Density-matrix bounds for HNNH and H₂NO at infinite separation

A is trans-diazene (HNNH). The model geometry is planar C2h, with these bond lengths in Å: N1–N2 1.23; N1–H1, N2–H2 1.04. Angle: H1–N1–N2 107°. Dihedral: H1–N1–N2–H2 180°. H_A is its Coulomb Hamiltonian in the natural orbitals of a ¹Ag CASSCF(2,2)/def2-SVP solution (C2h labels), with 7 inner orbitals (4 ag, 3 bu) kept full. It is counted from the determinant with occupations |20⟩, at −109.9082 hartree.
1 (au): π(N1–N2); N 2p 100%
2 (bg): π*(N1–N2); N 2p 100%

B is the aminoxyl radical (H₂NO). The model geometry is Cs, with these bond lengths in Å: N–O 1.26; each N–H 1.02. Angles: H1–N–H2 118°, H1–N–O 120°. H_B is its Coulomb Hamiltonian in the natural orbitals of a ²A′ CASSCF(3,3)/cc-pVDZ solution (Cs labels), with 7 inner orbitals (5 a′, 2 a″) kept full. It is counted from the determinant with occupations |210⟩, at −130.3975 hartree.
3 (a′): σ(N–O); O 2p 54%, N 2p 35%
4 (a′): π*(N–O); O 2p 73%, N 2p 26%
5 (a′): σ*(N–O); O 2p 35%, N 2p 33%

E is the lowest energy, in millihartree (mEh), of H = H_A + H_B with 5 electrons, in any spin and shared in any way between these fixed orbitals. This finite model is defined by its integrals in double precision, and its lower bounds say nothing about the continuum. Does a lower bound for the whole equal the sum of those for the parts?

Energy bounds are rounded outwards (lower ones down, upper ones up). The gaps and percentages that follow come from the printed numbers, and are rounded up where marked ≤.

⟨H⟩ is linear in the one- and two-electron density matrices (the moments), so its minimum under conditions that every state obeys is a lower bound, here certified in interval arithmetic. The minimizing moments are called the optimum. With annihilators a, occupations n = a†a and their total N, ⟨Y†Y⟩ ≥ 0 for any linear combination Y of monomials aa (D), a†a† (Q) or a†a (G). For aaa (T1) or a†aa (T2), the three-electron terms cancel in ⟨Y†Y + YY†⟩ ≥ 0. T2′ is ⟨Y†Y + CC†⟩ ≥ 0, where C is of type a†aa and Y adds single annihilators to it.

With 2 electrons, A's lowest singlet has the leading weights |20⟩ 0.948, |02⟩ 0.052. With 3 electrons, B's lowest doublet has the leading weights |210⟩ 0.990, |012⟩ 0.0092, |111⟩ 0.00034. H conserves N_A, the number of electrons on A, so each part can be bounded alone at each charge, by DQG from below and full CI from above.
N_A | charges | spins of the trial states | E_A in | E_B in | sum in
0 | HNNH²⁺ + H₂NO²⁻ | 0, 1/2 | [1578.1, 1578.2] | [1619.0, 1619.1] | [3197.1, 3197.3]
1 | HNNH⁺ + H₂NO⁻ | 1/2, 0 | [520.7, 520.8] | [166.2, 166.3] | [686.9, 687.1]
2 | HNNH + H₂NO | 0, 1/2 | [−41.708, −41.707] | [−22.564, −22.114] | [−64.272, −63.821]
3 | HNNH⁻ + H₂NO⁺ | 1/2, 0 | [197.2, 197.3] | [401.0, 401.1] | [598.2, 598.4]
4 | HNNH²⁻ + H₂NO²⁺ | 0, 1/2 | [981.5, 981.6] | [1893.4, 1893.5] | [2874.9, 2875.1]
So −64.272 ≤ E ≤ −63.821, and this model's lowest split is HNNH + H₂NO. T1 and T2′ on each part raise the lower bound to −63.823. The trial energy of HNNH⁻ + H₂NO⁺ is 662.221 mEh higher. This transfer energy is not the real species', since the orbitals were optimized for HNNH + H₂NO, and favour those charges. The correlation energy, −E, is thus 63.821 mEh.

Now bound all 5 orbitals together, with spin-averaged moments and only ⟨X(N − 5)⟩ = 0 for X = 1 or a†a. The integer cuts are ⟨(N_A − j)(N_A − j − 1)⟩ ≥ 0 for whole j, which hold since no integer lies between j and j + 1. Gaps are to the numerically exact trial energy, −63.821. The last four columns are rounded, uncertified moments of each optimum.
conditions | E ≥ | gap over correlation energy | seconds | ⟨N_A⟩ | its variance | ⟨H_A⟩ | ⟨H_B⟩
DQ | −546 | 756% | 0.04 | 2.000 | −2.000 | −203.2 | −342.2
DQ, and variance ≥ 0 | −115.3 | 81% | 0.03 | 2.000 | 0.000 | −40.4 | −74.9
DQG | −64.283 | 0.72% | 0.1 | 2.000 | 0.000 | −41.7 | −22.6
DQG+T1 | −63.823 | ≤ 0.0032% | 0.1 | 2.000 | 0.000 | −41.7 | −22.1
DQG, plus T1 and T2′ on each part | −63.823 | ≤ 0.0032% | 0.08 | 2.000 | 0.000 | −41.7 | −22.1
DQG+T1+T2′ | −63.823 | ≤ 0.0032% | 0.3 | 2.000 | 0.000 | −41.7 | −22.1
DQG and integer cuts | −64.283 | 0.72% | 0.07 | 2.000 | 0.000 | −41.7 | −22.6
DQG+T1+T2′ and integer cuts | −63.823 | ≤ 0.0032% | 0.2 | 2.000 | 0.000 | −41.7 | −22.1

DQ allows a negative variance, which G forbids with Y = N_A − 2.000. Variance ≥ 0 alone brings 89% of G's gain. DQG on the whole is 0.011 mEh (0.017% of the correlation energy) below DQG on the parts. Its occupations are 1.90, 0.10, 1.98, 1.00, 0.02, against 1.90, 0.10, 1.98, 1.00, 0.02 in Ψ, the product of the two trial states, each averaged over its spin.

The DQG optimum violates T1 within one part, for example on orbitals 3 [B: σ(N–O)], 4 [B: π*(N–O)] and 5 [B: σ*(N–O)]. For Y = a₅↑a₄↓a₃↑ (braces are anticommutators), {Y†, Y} = n₃↑n₄↓n₅↑ + (1−n₃↑)(1−n₄↓)(1−n₅↑) = 1 − n₃↑ − n₄↓ − n₅↑ + n₃↑n₄↓ + n₃↑n₅↑ + n₄↓n₅↑ has the rounded mean 0.000 in Ψ, but −0.003 in that optimum. Adding this inequality gives E ≥ −64.041, closing 52% of the gap.

The DQG optimum violates T2 within one part, for example on orbitals 3 [B: σ(N–O)] and 4 [B: π*(N–O)]. For Y = a†₃↓a₄↓a₃↑, {Y†, Y} = n₃↑(1−n₃↓)n₄↓ + (1−n₃↑)n₃↓(1−n₄↓) = n₃↓ − n₃↑n₃↓ + n₃↑n₄↓ − n₃↓n₄↓ has the rounded mean 0.000 in Ψ, but −0.003 in that optimum. Adding this inequality gives E ≥ −64.184, closing 21% of the gap. Some tries that closed less are left out.